Contact forces on a line: energy bounds for AAB, ABB and AABB with masses 1 : 2

Particles on a continuous line, at zero total momentum, have H = Σpᵢ²/2mᵢ − Σgᵢⱼ δ(xᵢ − xⱼ), with ħ = 1, masses m_A = 1 and m_B = 2, and couplings g_AA = 1, g_AB = 3 and g_BB = 1. Like particles are bosons. Bound the bottom E of the spectrum of AAB, ABB and AABB, and test its stability.

Bounds given as decimals are rounded outwards (lower ones down, upper ones up), and decimal values of ε down. Percentages come from the printed numbers.

Pairs. If the kinetic energy is shared out as Σaᵢⱼpᵢⱼ², with pᵢⱼ conjugate to xᵢ − xⱼ, each attractive pair contributes at least −g²/4a. With μ the reduced mass, the naive a = 1/[2μ(N − 1)], for N particles, drops the pairs' overall motion, and Hall and Post's a = (mᵢ + mⱼ)/(2μΣm) does not. Their optimized version also mixes spectators' momenta into each pᵢⱼ (particles are numbered alphabetically). Percentages are gaps to the best upper bound, relative to its size.
For AAB, the attractive pairs AA and AB get a = (1/2, 3/8) and E ≥ −1/2 + 2 × (−6) = −25/2 (69%), or a = (1/2, 9/16) and E ≥ −1/2 + 2 × (−4) = −17/2 (15%). With p₁₂ = (p₁ − p₂)/2 and p₁₃ = (p₁ − p₃)/2 − (1/4)p₂, the shares can be a = (0.2800, 0.6400), rounded down, and E ≥ −7.925 (7.4%).
For ABB, the attractive pairs AB and BB get a = (3/8, 1/4) and E ≥ 2 × (−6) − 1 = −13 (57%), or a = (9/20, 2/5) and E ≥ 2 × (−5) − 5/8 = −85/8 (29%). With p₁₂ = (p₁ − p₂)/2 and p₂₃ = (p₂ − p₃)/2, the shares can be a = (0.5555, 0.2222), rounded down, and E ≥ −9.226 (12%).
For AABB, the attractive pairs AA, AB and BB get a = (1/3, 1/4, 1/6) and E ≥ −3/4 + 4 × (−9) − 3/2 = −153/4 (99%), or a = (1/3, 3/8, 1/3) and E ≥ −3/4 + 4 × (−6) − 3/4 = −51/2 (33%). With p₁₂ = (p₁ − p₂)/2, p₁₃ = (p₁ − p₃)/2 − (1/6)p₂ − (1/15)p₄ and p₃₄ = (p₃ − p₄)/2, the shares can be a = (0.1769, 0.4629, 0.1522), rounded down, and E ≥ −22.50 (17%).

Orderings. Cut space into the orderings of the particles, and split each contact's g into shares y and y′ for the two orderings that meet there. In one ordering, give the particles numbers u that step up by y from left to right. Completing the squares |∂ᵢΨ + 2mᵢuᵢΨ|², with Σmu shifted to 0, absorbs those shares and leaves the energy ε = −2[Σmu² − (Σmu)²/Σm], so E ≥ min ε. One choice is y = g/2. Another is Barta's, 2mᵢuᵢ = −∂ᵢ ln ψ for ψ = exp(−Σκᵢⱼ|xᵢ − xⱼ|) with κ = μg, and then ε is ψ's local energy. Mirror images are counted together.
For AAB, κ = 1/2 (AA) and 2 (AB).
ordering | ε for y = g/2 | 2mu from ψ | its ε
AAB | −51/8 | −5/2, −3/2, 4 | −33/4
ABA | −9 | −5/2, 0, 5/2 | −25/4
Halving is limited by ABA, where u = (0, 3/2, 3) and E ≥ −2[27/2 − 6²/4] = −9 (22%). Barta's choice is limited by AAB, and gives E ≥ −33/4 (12%).
For ABB, κ = 2 (AB) and 1 (BB).
ordering | ε for y = g/2 | 2mu from ψ | its ε
ABB | −27/5 | −4, 1, 3 | −21/2
BAB | −18 | −3, 0, 3 | −9/2
Halving is limited by BAB, where u = (0, 3/2, 3) and E ≥ −2[81/4 − (15/2)²/5] = −18 (118%). Barta's choice is limited by ABB, and gives E ≥ −21/2 (27%).
For AABB, κ = 1/2 (AA), 2 (AB) and 1 (BB).
ordering | ε for y = g/2 | 2mu from ψ | its ε
AABB | −137/12 | −9/2, −7/2, 3, 5 | −99/4
ABAB | −33 | −9/2, −1, 1/2, 5 | −67/4
ABBA | −51/4 | −9/2, −1, 1, 9/2 | −83/4
BAAB | −99/4 | −5, −1/2, 1/2, 5 | −51/4
Halving is limited by ABAB, where u = (0, 3/2, 3, 9/2) and E ≥ −2[54 − 15²/6] = −33 (72%). Barta's choice is limited by AABB, and gives E ≥ −99/4 (29%).

Best shares. Maximizing min ε, with y + y′ ≥ g at each contact, is a convex problem, whose solution is rounded here. The last column compares its multipliers with the orderings' probabilities in the best one-term trial state, each rounded so that they add up to 1. For AAB:
ordering | y | ε | probability
AAB | 0.5, 1.64 | −7.395 | 0.590 / 0.571
ABA | 1.36, 1.36 | −7.399 | 0.410 / 0.429
So E ≥ −7.399, and with six decimals in y, E ≥ −7.396 (0.24%, 0.05 s).
For ABB:
ordering | y | ε | probability
ABB | 1.97, 0.5 | −8.386 | 0.697 / 0.641
BAB | 1.03, 1.03 | −8.488 | 0.303 / 0.359
So E ≥ −8.488, and with six decimals in y, E ≥ −8.417 (1.8%, 0.01 s).
For AABB:
ordering | y | ε | probability
AABB | 0.5, 2.14, 0.5 | −19.34 | 0.312 / 0.280
ABAB | 1.71, 0.86, 1.08 | −19.33 | 0.341 / 0.357
ABBA | 1.92, 0.5, 1.92 | −19.34 | 0.225 / 0.215
BAAB | 1.29, 0.5, 1.29 | −19.23 | 0.122 / 0.148
So E ≥ −19.34, and with six decimals in y, E ≥ −19.32 (0.73%, 0.02 s).

Upper bounds. The state exp(−Σ c × gap between neighbours) is continuous if each rate c depends only on the two groups that the gap separates, and an ordering then has weight Π1/c, as does its mirror image.
For AAB, ψ has c = 5/2 (A|AB) and 4 (B|AA), and the weighted mean of its ε gives E ≤ −265/36. Rates (2.6, 3.9) give −7.372, and a sum of six such terms gives −7.378 (0.2 s).
For ABB, ψ has c = 4 (A|BB) and 3 (B|AB), and the weighted mean of its ε gives E ≤ −81/10. Rates (3.7, 3.3) give −8.227, and a sum of six such terms gives −8.267 (0.3 s).
For AABB, ψ has c = 9/2 (A|ABB), 5 (B|AAB), 8 (AA|BB) and 11/2 (AB|AB), and the weighted mean of its ε gives E ≤ −18.94. Rates (4.4, 5.3, 7.5, 5.9) give −19.11, and a sum of six such terms gives −19.18 (2.6 s).

Result. The same method bounds the fragments, whose energies are the break-up thresholds. For AAB, −7.396 ≤ E ≤ −7.378. The thresholds obey E(AB) ≥ −3 and E(AA) ≥ −1/4, so AAB is stable by at least 4.3. For ABB, −8.417 ≤ E ≤ −8.267. The thresholds obey E(AB) ≥ −3 and E(BB) ≥ −1/2, so ABB is stable by at least 5.2. For AABB, −19.32 ≤ E ≤ −19.18. The thresholds obey E(ABB) ≥ −8.42, E(AAB) ≥ −7.40, E(AB) + E(AB) ≥ −6.00 and E(BB) + E(AA) ≥ −0.75, so AABB is stable by at least 10.